Temple's bound by hand for the lowest S level of charges −1, −1, +5 with masses 3, 1, 27

Particles 1, 2 and 3 have charges −1, −1, +5 and masses 3, 1, 27, and move in continuous space. With ħ = 1,
H = p₁²/6 + p₂²/2 + p₃²/54 − 5/r₁ − 5/r₂ + 1/r₁₂,
where r₁ and r₂ are measured from particle 3 and p₃ = −p₁ − p₂.
The S sector has L = 0 and even parity. Its continuum starts at E∞ = −33.75, the 1s energy of the pair (1, 3), whose reduced mass is 2.7. Enclose its lowest level E₁ with a single exponential, relative to the binding energy B = E∞ − E₁.

Bounds are rounded outwards (lower ones down, upper ones up). Gaps and the final percentages come from the printed numbers.

Removing the recoil. Particle 3's kinetic energy and a share of particle 1's attraction form a hydrogenic problem, so p₃²/54 − 0.5/r₁ ≥ −27 × 0.5²/2. That leaves an atom with a fixed centre:
H ≥ H′ = p₁²/6 + p₂²/2 − 4.5/r₁ − 5/r₂ + 1/r₁₂ − 3.375

The next level. Removing the positive term 1/r₁₂ lowers the first levels to −46.25 (1s1s), −36.875 (1s2s) and −35.1388… (1s3s). On 1s1s and 1s2s, r₁₂ has the matrix D ≈ [0.3247, −0.1069; −0.1069, 1.207], and by Cauchy–Schwarz 1/r₁₂ is at least the operator that is D⁻¹ on them and 0 elsewhere (Bazley's projection). Adding D⁻¹ to their energies gives [−43.0777, 0.2810; 0.2810, −36.0216], with eigenvalues −43.089 and −36.010. 1s3s and the higher states stay put, so, rounding down, E₂ ≥ −36.02. With no level in between, (H − E₁)(H + 36.02) ≥ 0, which is Temple's E₁ ≥ ⟨H⟩ − σ²/(−36.02 − ⟨H⟩) for a state with ⟨H⟩ < −36.02 and variance σ².

An uncorrelated function. Take φ = exp(−13.5r₁ − 4.4r₂), with θᵢ the angle at particle i:
Hφ/φ ≈ −43.78852 − 59/(135r₂) + 1/r₁₂ − 2.2 cos θ₃.
Here ⟨1/r₂⟩ = 4.4, ⟨1/r₁₂⟩ ≈ 3.93363 and ⟨cos θ₃⟩ = 0, so ⟨H⟩ ≈ −43.78852 − 1.92296 + 3.93363 = −41.77785, which rounds up to −41.777. Also ⟨1/r₁₂²⟩ ≈ 27.7859, ⟨1/r₂²⟩ = 38.72, ⟨1/(r₂r₁₂)⟩ ≈ 25.6131, ⟨cos² θ₃⟩ = 1/3 and ⟨cos θ₃/r₁₂⟩ ≈ 0.615196. The covariances of 1/r₂, 1/r₁₂ and cos θ₃ are
[19.36, 8.305, 0; 8.305, 12.31, 0.6152; 0, 0.6152, 0.3333].
Weighted by the coefficients in Hφ/φ, the diagonal gives 3.698 + 12.310 + 1.613 and the cross terms −9.966, so σ² ≈ 7.66. Subtracting 7.66/5.757 gives −43.108 ≤ E₁ ≤ −41.777.

A correlated function. Take φ = exp(−13.5r₁ − 4.6r₂ + 0.3r₁₂):
Hφ/φ ≈ −44.781852 − 31/(135r₂) + 0.6/r₁₂ + 1.35 cos θ₁ + 1.38 cos θ₂ − 2.3 cos θ₃.
Here ⟨1/r₂⟩ ≈ 4.33089, ⟨1/r₁₂⟩ ≈ 3.82640, ⟨cos θ₁⟩ ≈ 0.305659, ⟨cos θ₂⟩ ≈ 0.897042 and ⟨cos θ₃⟩ ≈ −0.0199343, so ⟨H⟩ ≈ −44.781852 − 0.994501 + 2.295840 + 0.412640 + 1.237918 + 0.045849 = −41.784106, which rounds up to −41.784. The covariances of 1/r₂, 1/r₁₂, cos θ₁, cos θ₂ and cos θ₃ are
[19.040, 8.0269, 0.59459, −0.47225, 0.010495; 8.0269, 11.503, −0.11623, −0.34111, 0.59459; 0.59459, −0.11623, 0.30489, −0.025267, −0.27345; −0.47225, −0.34111, −0.025267, 0.046885, −0.034982; 0.010495, 0.59459, −0.27345, −0.034982, 0.33209].
Weighted by the coefficients in Hφ/φ, the diagonal gives 1.00397 + 4.14108 + 0.55566 + 0.08929 + 1.75676 and the cross terms −2.83831, so σ² ≈ 4.708. Subtracting 4.708/5.764 gives −42.601 ≤ E₁ ≤ −41.784.

For scale, a separate calculation with 91 Hylleraas terms gives −41.85652 ≤ E₁ ≤ −41.85639, whose upper end gives B ≈ 8.11. These are several choices of exp(−αr₁ − βr₂ + γr₁₂), some tuned on a coarse grid:
choice | α, β, γ | E₁ ≤ | σ² | E₁ ≥ | gap/B
hydrogenic | 13.5, 4.8214…, 0 | −41.562 | 12.7 | −43.86 | 0.28
tuned for ⟨H⟩ at γ = 0 | 13.3, 4, 0 | −41.824 | 9.59 | −43.477 | 0.20
tuned for Temple at γ = 0 | 13.5, 4.4, 0 | −41.777 | 7.66 | −43.108 | 0.16
tuned for ⟨H⟩ | 13.5, 4.2, 0.1 | −41.827 | 6.48 | −42.943 | 0.14
tuned for Temple | 13.5, 4.6, 0.3 | −41.784 | 4.708 | −42.601 | 0.10
exact cusps | 13.5, 4.8214…, 0.75 | −41.697 | 10.35 | −43.521 | 0.22

One more term, ψ = (1 + t f) exp(−13.5r₁ − 4.6r₂ + 0.3r₁₂), with t chosen for the lower bound:
f | t | E₁ ≤ | σ² | E₁ ≥ | gap/B
r₁₂² | −0.3 | −41.7196 | 4.192 | −42.456 | 0.091
r₁r₂ cos θ₃ | 1.1 | −41.817 | 2.54 | −42.256 | 0.054
r₂² | 0.86 | −41.754 | 4.11 | −42.471 | 0.088
The table leaves out f = r₁₂, (r₁ − r₂)², r₁r₂, r₁, r₂ and (r₁₂ − r₂), each of which removes under 3% of the lower bound's error. For f = r₁r₂ cos θ₃, in Lehmann's form, E₁ ≥ −36.02 + ‖(H + 36.02)ψ‖²/⟨ψ|H + 36.02|ψ⟩ ≈ −36.02 − (37.933 − 3.4191t + 1.5944t²)/(5.7641 + 0.059861t − 0.033044t²), which at t = 1.1 is at least −42.256.

Measured from −41.85639, that function's upper bound is 0.49% of B higher and its lower bound 4.9% lower, against 54% without repulsion. Bazley's small matrix itself gives E₁ ≥ −43.09, which is 15% lower.